Bose–Hubbard model on the body-centred cubic lattice at filling 1

Each site of the infinite body-centred cubic lattice holds any number of bosons, n = b†b. A site has 8 neighbours.
H = −Σ_⟨ij⟩ K_ij + Σ u_i, with K_ij = b_i†b_j + h.c. and u = 6n(n − 1).
Bound e, the lowest energy per site at mean density ⟨n⟩ = 1.

Bounds and percentage ranges are rounded outwards (lower ends down, upper ends up). Gaps and other percentages come from the printed numbers.

Anderson's bound writes H as a sum of overlapping cluster Hamiltonians h, each at least its lowest level. Single bonds need no chemical potential here. Each h conserves N = Σ n, so small N can be diagonalized (levels at or near the minimum are rounded down, to certified floors). For the tail of large N, h is bounded by a sum of one-site floors, since ±K_ij ≤ n_i + n_j.
A bond has h = −K₁₂ + (1/8)(u₁ + u₂). On |1, 1⟩, |2, 0⟩ (symmetrized) it is [0, −2; −2, 3/2]. For N = 0…3 the lowest levels are 0, −1, −1.3861, −1.041. For whole n the floor is 0.75n² − 1.75n ≥ 0.6n − 1.7 on each end, so h ≥ 0.6N − 3.4, which is at least −1 from N = 4 on. So e ≥ 4 × (−1.3861) ≥ −5.545.

For the star of bonds around a site, let h be 0.55u − 0.57n at the centre, plus the mean of 0.45u + 0.32n − 4K over its 8 neighbours. For N = 0…12 the lowest levels are 0, −1.712, −2.526, −3.131, −3.6, −3.962, −4.228, −4.405, −4.495, −4.4965, −4.41, −4.233, −3.969, and none is below −3.616 from there to N = 19. For whole n the floor is 3.3n² − 7.87n ≥ n − 5.57 on the centre and 0.3375n² − 0.7975n ≥ n − 2.355 on each of 8 tips, so h ≥ N − 24.41, which is at least −4.41 from N = 20 on. The stars add up to H with u replaced by u − 0.25n, so e ≥ 0.25 − 4.4965 ≥ −4.247.

Trial states bound e from above. The best Gutzwiller product of one-site states that was found has probabilities P(0), P(1), … ≈ 0.228, 0.563, 0.190, 0.018, 0.001, <0.001, … with |⟨b⟩| = 0.93. From its unrounded amplitudes, on-site energy 2.969 and hopping −6.903 give e ≤ −3.934. Products of clusters of 2 sites, holding 1/8 of the bonds, give −3.942. Those of 4 sites, holding 1/4 of the bonds, give −3.951.

In the table, a cluster's bonds first have equal weights within a class, each with its share of its ends. Then each u, n and bond gets its own weight. The chemical potential is optimized for every entry. Sectors up to the listed N are certified one by one, on symmetric states, which hold the lowest level by Perron–Frobenius. Gaps from the reweighted bounds to −3.951 are relative to T = 6.90, the size of the hopping energy in the cluster product.
clusters | sites | N ≤ | states in the largest sector | e ≥ (equal) | e ≥ (reweighted) | gap | seconds
bonds | 2 | 24 | 13 | −5.545 | −5.545 | 23% | 0.07
4-rings | 4, 4 | 8 | 29 | −4.722 | −4.722 | 11% | 0.09
stars | 9 | 21 | 2624 | −4.253 | −4.247 | 4.3% | 1

Once averaged over the lattice's symmetries, a state has the same ⟨n⟩, ⟨u⟩ and ⟨K⟩ throughout each class, and reweighting exploits that. The optimum of the equally weighted stars has these uncertified averages:
part | averages | its best share of the class's u or K
α: 1 site of degree 8 | ⟨n⟩ = 1.00, ⟨u⟩ = 2.88 | 0.55
β: 8 sites of degree 1 | ⟨n⟩ = 1.00, ⟨u⟩ = 2.65 | 0.45
8 bonds α–β | ⟨K⟩ = 1.76 | 1.00
After reweighting, ⟨u⟩ = 2.78 on sites and ⟨K⟩ = 1.76 on bonds. Leaving the weights of n or of u unoptimized gives −4.248 or −4.253. With all weights free, also making equivalent sites agree on every P(n) up to n = 4 adds nothing visible. At the reweighted optimum (−4.247) the 9-site cluster has N = 9, and P(n) ≈ 0.216, 0.582, 0.187, 0.014, 0.001, <0.001, … on a site of degree 8, against 0.227, 0.565, 0.190, 0.017, 0.001, <0.001, … in the cluster product. Thus −4.247 ≤ e ≤ −3.951, and the Gutzwiller bound is too high by 0.24% to 4.6% of T.

With the hopping scaled by s, using reweighted stars:
s | e ≥ | Gutzwiller e ≤ | its largest |⟨b⟩|
1/4 | −0.150 | 0.000 | 0
1/2 | −1.049 | −0.805 | 0.80
3/4 | −2.547 | −2.267 | 0.89
5/4 | −6.040 | −5.699 | 0.95
3/2 | −7.886 | −7.522 | 0.96
2 | −11.668 | −11.268 | 0.97
As e is concave in s, the true hopping energy at s = 1 is at least (−11.668 + 3.951)/1 = −7.717 and at most (−3.951 + 1.049)/0.5 = −5.804.